Cutting a C₁₆H₁₂ non-Kekulé diradical with three hexagons into fragments: lower bounds in the Hubbard model

The molecule is C₁₆H₁₂, with the SMILES [CH2]c1cccc2cc3cccc([CH2])c3cc12. Its 16 carbons, numbered in that order, have one π orbital each, and the 18 bonds are 1–2–…–13, 14–15–16, 2–16, 6–16, 8–14 and 12–14. The Hamiltonian is H = −t Σ hᵢⱼ + U Σ nᵢ↑nᵢ↓, where hᵢⱼ = Σσ (c†ᵢσ cⱼσ + h.c.) hops along a bond. Here t = 1 and U = 2, so energies are in units of t.

We bound E₀, the lowest energy of this finite lattice model with 16 π electrons, using interacting pieces of at most six atoms.

Bounds are rounded outwards (lower ones down, upper ones up), unless marked “about”. Gaps and percentages come from the printed numbers.

From above, the best determinant found, with Sᶻ = 1, gives −13.500 and a matrix-product state of bond dimension 200 gives E₀ ≤ −14.355, with a hopping energy of −19.9. For a lower bound, put xᵢ = nᵢ − 1 and qᵢ = xᵢ²/2. Since Σxᵢ = 0, the on-site terms equal 2Σqᵢ. If H is cut into pieces, E₀ is at least the sum of their lowest eigenvalues, each taken over all electron numbers N and spins S (Anderson's bound).

Start with the hexagons with linking pieces. A linking piece is a bond that those rings miss, with its neighbours if that makes at most six. Each term is shared equally among those of the five pieces that contain it. Like pieces share a row.

piece | how many | N, S | energy ≥
−h₁₂ − (1/2)(h₂₃ + h₂,₁₆) + 2q₁ + q₂ + q₃ + (2/3)q₁₆ | 2 | 4, 1 | −1.754
−(1/2)(h₂₃ + h₂,₁₆ + h₆,₁₆) − (h₃₄ + h₄₅ + h₅₆) + q₂ + q₃ + q₆ + 2(q₄ + q₅) + (2/3)q₁₆ | 2 | 6, 0 | −4.371
−(h₆₇ + h₇₈ + h₁₄,₁₅ + h₁₅,₁₆) − (1/2)(h₆,₁₆ + h₈,₁₄) + q₆ + q₈ + 2(q₇ + q₁₅) + (2/3)(q₁₄ + q₁₆) | 1 | 6, 0 | −5.098

So E₀ ≥ −2×1.754 − 2×4.371 − 5.098 = −17.348. The pieces' ground states disagree: ⟨h₂,₁₆⟩ is 0.81 in {1, 2, 3, 16} but 1.53 in {2, 3, 4, 5, 6, 16} (the symmetry-averaged trial state has 0.85), and ⟨q₁₄⟩ is 0.061 in {11, 12, 13, 14} but 0.207 in {6, 7, 8, 14, 15, 16} (the trial state has 0.194). Moving a little of a term to the piece where it contributes the higher energy raises the sum.

The next table tunes the shares, then adds a free-electron piece that spans the whole graph (its minimum is −Σ|one-electron levels|), and then lets overlapping pieces trade terms Sᵢ·Sⱼ, xᵢxⱼ and longer hops that cancel in the sum. A piece that lies inside a larger one is dropped.

pieces | how many | atoms in each | equal | tuned | free piece | trades | gap/hopping energy | seconds
bonds | 18 | 2 | −28.92 | −28.88 | −19.21 | −19.21 | 24% | 0.8
stars (an atom and its neighbours) | 14 | 3–4 | −17.80 | −16.30 | −16.22 | −16.12 | 8.9% | 1.6
connected triples | 26 | 3 | −19.90 | −18.82 | −17.17 | −17.10 | 14% | 5.7
hexagons with linking pieces | 5 | 4–6 | −17.35 | −16.63 | −16.02 | −15.85 | 7.5% | 6.9
connected sets of four | 42 | 4 | −20.12 | −16.08 | −16.02 | −15.60 | 6.3% | 11
bonds with all their neighbours | 16 | 4–6 | −17.85 | −15.86 | −15.81 | −15.07 | 3.6% | 18

For the bonds with all their neighbours, the three steps remove 57%, 1% and 21% of the equal shares' gap. The connected sets of four end above the hexagons with linking pieces, although the latter have up to six atoms. Without the free piece, the tuned bonds do worse than simply dropping U, which gives about −20.99.

Here is a whole certificate on the bonds with all their neighbours, with the shares from the column “tuned” rounded. Two pieces are left with no terms. Copies are images under the twofold symmetry of H. A piece's slack is its mean in the symmetry-averaged trial state less its bound.

piece | copies | N, S | energy ≥ | slack
−0.5h₁₂ − 0.55h₂₃ − 0.25h₂,₁₆ − 0.15h₃₄ + 0.95(q₁ + q₂ + q₃) + 0.05q₄ − 0.1q₁₆ | 2 | 4, 0 or 6, 0 | −1.244 | 0.097
−0.5h₁₂ − 0.4h₂₃ − 0.65h₂,₁₆ − 0.25h₆,₁₆ − 0.35h₁₅,₁₆ + 1.05q₁ + 1.15q₂ − 0.05q₆ + 0.15q₁₅ + 1.3q₁₆ | 2 | 5, 1/2 or 7, 1/2 | −1.791 | 0.153
−0.05h₂₃ − 0.3h₃₄ − 0.25h₄₅ − 0.1q₂ + 0.5q₃ + 0.65q₄ + 0.3q₅ | 2 | 3, 1/2 or 5, 1/2 | −0.578 | 0.066
−0.1(h₂,₁₆ + h₆,₁₆) − 0.25h₁₄,₁₅ − 0.4h₁₅,₁₆ + 0.15q₁₄ + 0.85q₁₅ + 0.65q₁₆ | 2 | tie, 4 to 6 electrons | −0.765 | 0.117
−0.55h₃₄ − 0.7h₄₅ − 0.15h₅₆ + 0.55q₃ + 1.35q₄ + 1.15q₅ − 0.2q₆ | 2 | 4, 0 | −1.366 | 0.127
−0.05h₄₅ − 0.35h₅₆ − 0.3h₆₇ − 0.2h₆,₁₆ − 0.05q₄ + 0.5q₅ + 0.8q₆ + 0.1q₇ | 2 | 5, 1/2 | −0.790 | 0.087
−0.5h₅₆ − 0.65h₆₇ − 0.45h₆,₁₆ − 0.05h₇₈ + 0.05q₅ + 1.55q₆ + 0.9q₇ − 0.1q₈ | 2 | 4, 1 or 6, 1 | −1.447 | 0.156

So E₀ ≥ −2×1.244 − 2×1.791 − 2×0.578 − 2×0.765 − 2×1.366 − 2×0.790 − 2×1.447 = −15.962. The slacks of all copies add up to 1.606, which is this certificate's gap up to rounding, and 19% of that lies in the piece on {5, 6, 7, 8, 16} and its image. The best entry in the table of all the cuts gives −15.07 ≤ E₀ ≤ −14.355.